Order of two Bloch levels at X in an orthorhombic lattice with space group Pnma

A particle in the infinite continuum has H = −∇² + V, with

V = −3 C₁ − 1.5 C₂ − 3 C₃
C₁ = cos x cos z
C₂ = sin 2x sin y
C₃ = sin 2x sin z

The coordinates are the phases bᵢ·r of the cell's reciprocal basis, so ∇² = ∂x² + 1.5∂y² + 2∂z², with energies in units of ħ²b₁²/2m. Reciprocal vectors G = (h, j, l) have integer entries, and |G|² = h² + 1.5j² + 2l².

At Bloch vector k = (1/2, 0, 0), sector A is even under (x, y, z) → (x, −y + π, z), and odd under (−x + π, y + π, z + π). Sector B is odd under (−x + π, y + π, z + π) and (x, −y + π, z). Bound their lowest levels, E_A and E_B, and Δ = E_B − E_A.

Bounds are rounded outwards (lower ones down, upper ones up). Percentages, and bounds on Δ for this V, come from the printed numbers.

Term by term V ≥ −(3×1 + 1.5×1 + 3×1) = −7.5, and subdividing the cell proves V ≥ v = −5.23.

Sector A has symmetrized waves of kinetic energy 0.25, 1.75, 2.25, …, of which 17 are needed.

function | kinetic energy t | mean square
f₁ = cos(x/2) − sin(x/2) | 0.25 | 1
f₂ = cos(x/2 + z) + sin(x/2 − z) | 2.25 | 1
f₃ = sin(x/2 + z) + cos(x/2 − z) | 2.25 | 1
f₄ = cos(3x/2) sin y − sin(3x/2) sin y | 3.75 | 1/2
f₅ = sin(x/2 + z) sin y − cos(x/2 − z) sin y | 3.75 | 1/2
f₆ = cos(3x/2 + z) − sin(3x/2 − z) | 4.25 | 1
f₇ = sin(3x/2 + z) − cos(3x/2 − z) | 4.25 | 1
f₈ = cos(5x/2) − sin(5x/2) | 6.25 | 1
f₉ = cos(5x/2) sin y + sin(5x/2) sin y | 7.75 | 1/2
f₁₀ = cos(5x/2 + z) + sin(5x/2 − z) | 8.25 | 1
f₁₁ = sin(5x/2 + z) + cos(5x/2 − z) | 8.25 | 1
f₁₂ = cos(x/2 + 2z) − sin(x/2 − 2z) | 8.25 | 1
f₁₃ = sin(x/2 + 2z) − cos(x/2 − 2z) | 8.25 | 1
f₁₄ = cos(7x/2) + sin(7x/2) | 12.25 | 1
f₁₅ = sin(5x/2 + 2z) − cos(5x/2 − 2z) | 14.25 | 1
f₁₆ = cos(7x/2 + z) sin y + sin(7x/2 − z) sin y | 15.75 | 1/2
f₁₇ = sin(7x/2 + 2z) + cos(7x/2 − 2z) | 20.25 | 1

C₁f₁ = (1/4) f₂ + (1/4) f₃ + (1/4) f₆ − (1/4) f₇
C₂f₁ = −(1/2) f₄ + (1/2) f₉
C₃f₁ = −(1/4) f₆ − (1/4) f₇ − (1/4) f₁₀ + (1/4) f₁₁
Vf₁ = −0.75 f₂ − 0.75 f₃ + 0.75 f₄ + 1.5 f₇ − 0.75 f₉ + 0.75 f₁₀ − 0.75 f₁₁
C₁f₇ = −(1/4) f₁ − (1/4) f₈ + (1/4) f₁₃ + (1/4) f₁₅
C₂f₇ = −(1/2) f₅ − (1/2) f₁₆
C₃f₇ = −(1/4) f₁ + (1/4) f₁₂ + (1/4) f₁₄ − (1/4) f₁₇
Vf₇ = 1.5 f₁ + 0.75 f₅ + 0.75 f₈ − 0.75 f₁₂ − 0.75 f₁₃ − 0.75 f₁₄ − 0.75 f₁₅ + 0.75 f₁₆ + 0.75 f₁₇

So f₁ has energy θ = 0.25, and squared couplings (after normalization) w₂ = 0.75² = 0.5625, w₃ = 0.75² = 0.5625, w₄ = 0.75²/2 = 0.28125, w₇ = 1.5² = 2.25, w₉ = 0.75²/2 = 0.28125, w₁₀ = 0.75² = 0.5625 and w₁₁ = 0.75² = 0.5625. Orthogonal to f₁ and f₇, H ≥ t + v ≥ 1.75 − 5.23 = −3.48. So E = −3.49 is a lower bound if the Schur complement of H − E on f₁ and f₇ is nonnegative. Each other function lowers that by at most the product of its couplings over t + v − E, which leaves [[a, b], [b, c]], with
a = 3.74 − 1.125/0.51 − 0.28125/2.01 − 0.28125/6.01 − 1.125/6.51 ≥ 1.174
c = 7.74 − 0.28125/2.01 − 0.5625/4.51 − 1.125/6.51 − 0.5625/10.51 − 0.5625/12.51 − 0.28125/14.01 − 0.5625/18.51 ≥ 7.153
b = 1.5
As a > 0 and ac ≥ b², E_A ≥ −3.49. From above, f₁ + u f₇ has energy (0.25 + 3 u + 4.25 u²)/(1 + u²), and u = −0.33 gives E_A ≤ −0.24.

Sector B starts at t = 1.75, 3.75, 3.75, …, of which 17 are needed.

function | t | mean square
g₁ = cos(x/2) cos y + sin(x/2) cos y | 1.75 | 1/2
g₂ = cos(x/2 + z) cos y − sin(x/2 − z) cos y | 3.75 | 1/2
g₃ = sin(x/2 + z) cos y − cos(x/2 − z) cos y | 3.75 | 1/2
g₄ = cos(3x/2 + z) cos y + sin(3x/2 − z) cos y | 5.75 | 1/2
g₅ = sin(3x/2 + z) cos y + cos(3x/2 − z) cos y | 5.75 | 1/2
g₆ = cos(5x/2) cos y + sin(5x/2) cos y | 7.75 | 1/2
g₇ = cos(3x/2) sin 2y + sin(3x/2) sin 2y | 8.25 | 1/2
g₈ = sin(x/2 + z) sin 2y + cos(x/2 − z) sin 2y | 8.25 | 1/2
g₉ = cos(5x/2 + z) cos y − sin(5x/2 − z) cos y | 9.75 | 1/2
g₁₀ = sin(5x/2 + z) cos y − cos(5x/2 − z) cos y | 9.75 | 1/2
g₁₁ = cos(x/2 + 2z) cos y + sin(x/2 − 2z) cos y | 9.75 | 1/2
g₁₂ = sin(x/2 + 2z) cos y + cos(x/2 − 2z) cos y | 9.75 | 1/2
g₁₃ = cos(5x/2) sin 2y − sin(5x/2) sin 2y | 12.25 | 1/2
g₁₄ = cos(7x/2) cos y − sin(7x/2) cos y | 13.75 | 1/2
g₁₅ = sin(5x/2 + 2z) cos y + cos(5x/2 − 2z) cos y | 15.75 | 1/2
g₁₆ = cos(7x/2 + z) sin 2y − sin(7x/2 − z) sin 2y | 20.25 | 1/2
g₁₇ = sin(7x/2 + 2z) cos y − cos(7x/2 − 2z) cos y | 21.75 | 1/2

C₁g₁ = (1/4) g₂ − (1/4) g₃ + (1/4) g₄ + (1/4) g₅
C₂g₁ = (1/4) g₇ − (1/4) g₁₃
C₃g₁ = −(1/4) g₄ + (1/4) g₅ − (1/4) g₉ − (1/4) g₁₀
Vg₁ = −0.75 g₂ + 0.75 g₃ − 1.5 g₅ − 0.375 g₇ + 0.75 g₉ + 0.75 g₁₀ + 0.375 g₁₃
C₁g₅ = (1/4) g₁ + (1/4) g₆ + (1/4) g₁₂ + (1/4) g₁₅
C₂g₅ = (1/4) g₈ − (1/4) g₁₆
C₃g₅ = (1/4) g₁ − (1/4) g₁₁ − (1/4) g₁₄ − (1/4) g₁₇
Vg₅ = −1.5 g₁ − 0.75 g₆ − 0.375 g₈ + 0.75 g₁₁ − 0.75 g₁₂ + 0.75 g₁₄ − 0.75 g₁₅ + 0.375 g₁₆ + 0.75 g₁₇

Here θ = 1.75, and w₂ = 0.75² = 0.5625, w₃ = 0.75² = 0.5625, w₅ = 1.5² = 2.25, w₇ = 0.375² = 0.140625, w₉ = 0.75² = 0.5625, w₁₀ = 0.75² = 0.5625 and w₁₃ = 0.375² = 0.140625. Keeping g₁ and g₅, with E = −1.85 below 3.75 − 5.23:
a = 3.6 − 1.125/0.37 − 0.140625/4.87 − 1.125/6.37 − 0.140625/8.87 ≥ 0.338
c = 7.6 − 0.5625/4.37 − 0.140625/4.87 − 1.125/6.37 − 0.5625/10.37 − 0.5625/12.37 − 0.140625/16.87 − 0.5625/18.37 ≥ 7.127
b = −1.5
As a > 0 and ac ≥ b², E_B ≥ −1.85. From above, g₁ + u g₅ has energy (1.75 − 3 u + 5.75 u²)/(1 + u²), and u = 0.33 gives E_B ≤ 1.26.

So far −1.61 ≤ Δ ≤ 4.75, which leaves the order open. Now let P project on a sector's n functions of least kinetic energy, listed above or not. Ritz's upper bound ignores the rest. Schur's lower bound keeps the couplings to them, but lowers V to −5.23 among them. Aronszajn's lowers W = V + 5.23 ≥ 0 to WP(PWP)⁻¹PW, and also bounds the second level, which Temple's inequality needs.

sector | n | Ritz (upper) | Schur | Aronszajn | Temple | (upper − best lower)/splitting | time
A | 1 | 0.25 | −3.49 | −3.49 | no bound | 233% | 5 ms
A | 5 | −0.31 | −2.33 | −1.98 | no bound | 104% | 5 ms
A | 12 | −0.74 | −1.20 | −1.12 | −6.41 | 24% | 5 ms
A | 30 | −0.925 | −0.978 | −0.973 | −1.533 | 3.0% | 8 ms
A | 70 | −0.9586 | −0.9610 | −0.9609 | −1.0096 | 0.14% | 15 ms
A | 155 | −0.960458 | −0.960525 | −0.960523 | −0.962934 | 0.0041% | 51 ms
A | 343 | −0.96051613 | −0.96051621 | −0.96051622 | −0.96052101 | 5.0×10⁻⁶% | 0.2 s
B | 1 | 1.75 | −1.93 | −1.62 | no bound | 210% | 4 ms
B | 4 | 1.20 | −0.69 | −0.37 | no bound | 98% | 4 ms
B | 11 | 0.82 | 0.46 | 0.50 | −1.00 | 20% | 5 ms
B | 26 | 0.666 | 0.632 | 0.633 | 0.381 | 2.1% | 18 ms
B | 58 | 0.6431 | 0.6420 | 0.6420 | 0.6246 | 0.069% | 35 ms
B | 135 | 0.642214 | 0.642201 | 0.642201 | 0.641826 | 0.00081% | 50 ms

Hence 1.60271713 ≤ Δ ≤ 1.60273021, and A is lower. Among all the levels at this k (uncertified), E_A is shared by bands 1 and 2 and E_B is shared by bands 5 and 6.

First-order perturbation theory gives Δ = 1.5. Second order gives 0.25 − 1.125/2 − 0.28125/3.5 − 2.25/4 − 0.28125/7.5 − 1.125/8 ≈ −1.133 for A, which is provably too low, by about 11% of |Δ|. For B it gives 1.75 − 1.125/2 − 2.25/4 − 0.140625/6.5 − 1.125/8 − 0.140625/10.5 ≈ 0.449, which is provably too low, by about 12% of |Δ|.

With λV in place of V, the two unrounded second-order sums predict Δ ≈ 1.5 + 0.08283 λ².

λ | predicted | certified Δ
−1 | 1.58 | [1.60, 1.61]
0.25 | 1.51 | [1.50, 1.51]
0.5 | 1.52 | [1.52, 1.53]
1 | 1.58 | [1.60, 1.61]
2 | 1.83 | [1.92, 1.93]
4 | 2.83 | [2.94, 2.95]